A spin-1 Coulomb problem with Rashba coupling, in an in-plane Zeeman field

In effective atomic units, H = ½p² + (S_xp_y − S_yp_x) − 2S_x − 1/r, with spin-1 matrices S. Enclose E, the second level with even parity under x → −x combined with 2S_x² − 1, in the 2D continuum.

Bounds are rounded outwards (lower ones down, upper ones up). Gaps and percentages come from the printed numbers.

Without the attraction, H₀ has the lowest band ½p² − √((p_y − 2)² + p_x²). At its minimum the spin lies along the field, and the energy is E₀ = −1²/2 − 2 = −2.5. Below, a label (m, spin) stands for its normalized projection on the mirror sector, so that m = 0 with +1 has the spinor (|+1⟩ + |−1⟩)/√2.

Giving 0.33p² to the attraction puts its second level in this sector, n = 1/2, at −2/0.66. Then the band of H₀ − 0.33p² starts at −1²/0.68 − 2 = −59/17. Together, E ≥ −6.5009.

To prove E ≥ ε, show that H − ε has at most one negative eigenvalue. For a share t of the kinetic energy, write H − ε = [t(p² + λ²)/2 − 1/r] + W. The bracket is diagonal in the Sturmians, which are Coulomb functions with the common exponent λ and ⟨1/r⟩ = 1. Its entries are tλn − 1, with n = radial nodes + |m| + ½, so only the first few are negative. If W ≥ 0, then W ≥ WP(PWP)⁻¹PW for any projector P (Aronszajn), and with P on a few Sturmians that leaves a finite matrix. For one function φ, with w = ⟨s, Wφ⟩ on each Sturmian s, the determinant changes sign, so that one negative eigenvalue is lifted, if ⟨φ, Wφ⟩ + Σw²/(tλn − 1) < 0. Sturmians left out of a table have w = 0.

Take t = 0.44, λ = 2.2 and ε = −4.2. Then the band of H₀ − 0.22p² starts at −1²/1.12 − 2 = −81/28. That is at least ε + tλ²/2 = −3.1352, so W ≥ 0. For the single Sturmian φ with n, m, spin = 1/2, 0, +1,
  Wφ = [0.616/r + 1.78 + (S_xp_y − S_yp_x) − 2S_x]φ.
The table has each operator's element between s and φ at λ = 1. By scaling, w is their sum with the weights 1.78/2.2 ≈ 0.80909, 1 and −2/2.2 ≈ −0.90909, plus 0.616 for s = φ.
s (n, m, spin) | overlap | S_xp_y − S_yp_x | S_x | w | tλn − 1 | w²/(tλn − 1)
1/2, 0, +1 | 1/2 | 0 | 0 | 1.021 | −0.516 | −2.020
1/2, 0, 0 | 0 | 0 | 1/2 | −0.4545 | −0.516 | −0.4003
3/2, 0, +1 | −1/2 | 0 | 0 | −0.4045 | 0.452 | 0.3620
3/2, 0, 0 | 0 | 0 | −1/2 | 0.4545 | 0.452 | 0.4570
3/2, 1, 0 | 0 | 1/2 | 0 | 0.5000 | 0.452 | 0.5531
The last column and ⟨φ, Wφ⟩ = 1.021 add up to −0.027 < 0. That lifts one of the two negative eigenvalues, so E ≥ −4.2.

Now P takes all Sturmians with n ≤ N. The upper bound is Rayleigh–Ritz's in the same shells, with its own λ, and both are checked in interval arithmetic.
N | functions | λ | t | lower | upper | gap/binding | seconds, given λ
1/2 | 2 | 2.5 | 0.36 | −4.0 | 0.0 | 15 | 0.009
3/2 | 7 | 2 | 0.26 | −3.20 | −2.22 | 3.8 | 0.009
5/2 | 15 | 1.5 | 0.25 | −2.95 | −2.53 | 1.6 | 0.01
9/2 | 40 | 1.2 | 0.22 | −2.800 | −2.720 | 0.31 | 0.01
13/2 | 77 | 1.2 | 0.197 | −2.7649 | −2.7533 | 0.045 | 0.02
19/2 | 155 | 1.2 | 0.19 | −2.75933 | −2.75881 | 0.0020 | 0.03
27/2 | 301 | 1.2 | 0.19 | −2.7590703 | −2.7590652 | 2.0e-5 | 0.1
39/2 | 610 | 1.2 | 0.19 | −2.7590679171 | −2.7590679134 | 1.4e-8 | 0.5
The binding energy obeys 0.2590679134 ≤ E₀ − E ≤ 0.2590679171, and relative gaps use its lower end. The earlier lower bounds fall short of the best upper one by 1440% (shared kinetic energy) and 556% (one-function projection).

Keeping only the lowest angular momenta, at N = 27/2 and the same λ, with t searched afresh:
max abs(m) | its weight in ψ at N = 39/2 (uncertified) | lower | upper
0 | 0.0852 | −3.8 | −2.22
1 | 0.2685 | −3.03 | −2.61
2 | 0.3167 | −2.87 | −2.712
3 | 0.1974 | −2.817 | −2.736
4 | 0.0869 | −2.787 | −2.746

The best Ritz function's moments (uncertified) are ⟨1/r⟩ ≈ 0.510, ⟨r⟩ ≈ 2.98, ⟨S_xp_y − S_yp_x⟩ ≈ −1.08 and ⟨S_x⟩ ≈ 0.983.

Other levels, bounded the same way:
sector | level | lower | upper | level − E ≥ | ≤
odd mirror parity | 1 | −2.98824 | −2.98823 | −0.22918 | −0.22916
even mirror parity | 1 | −4.64039 | −4.64037 | −1.88133 | −1.88130

Varying a factor on the coupling:
factor | E₀ | binding at least | at most
0.3 | −2.045 | 0.22545 | 0.22546
0.7 | −2.245 | 0.24003 | 0.24005
1 | −2.5 | 0.25906 | 0.25907
1.4 | −2.98 | 0.29554 | 0.29557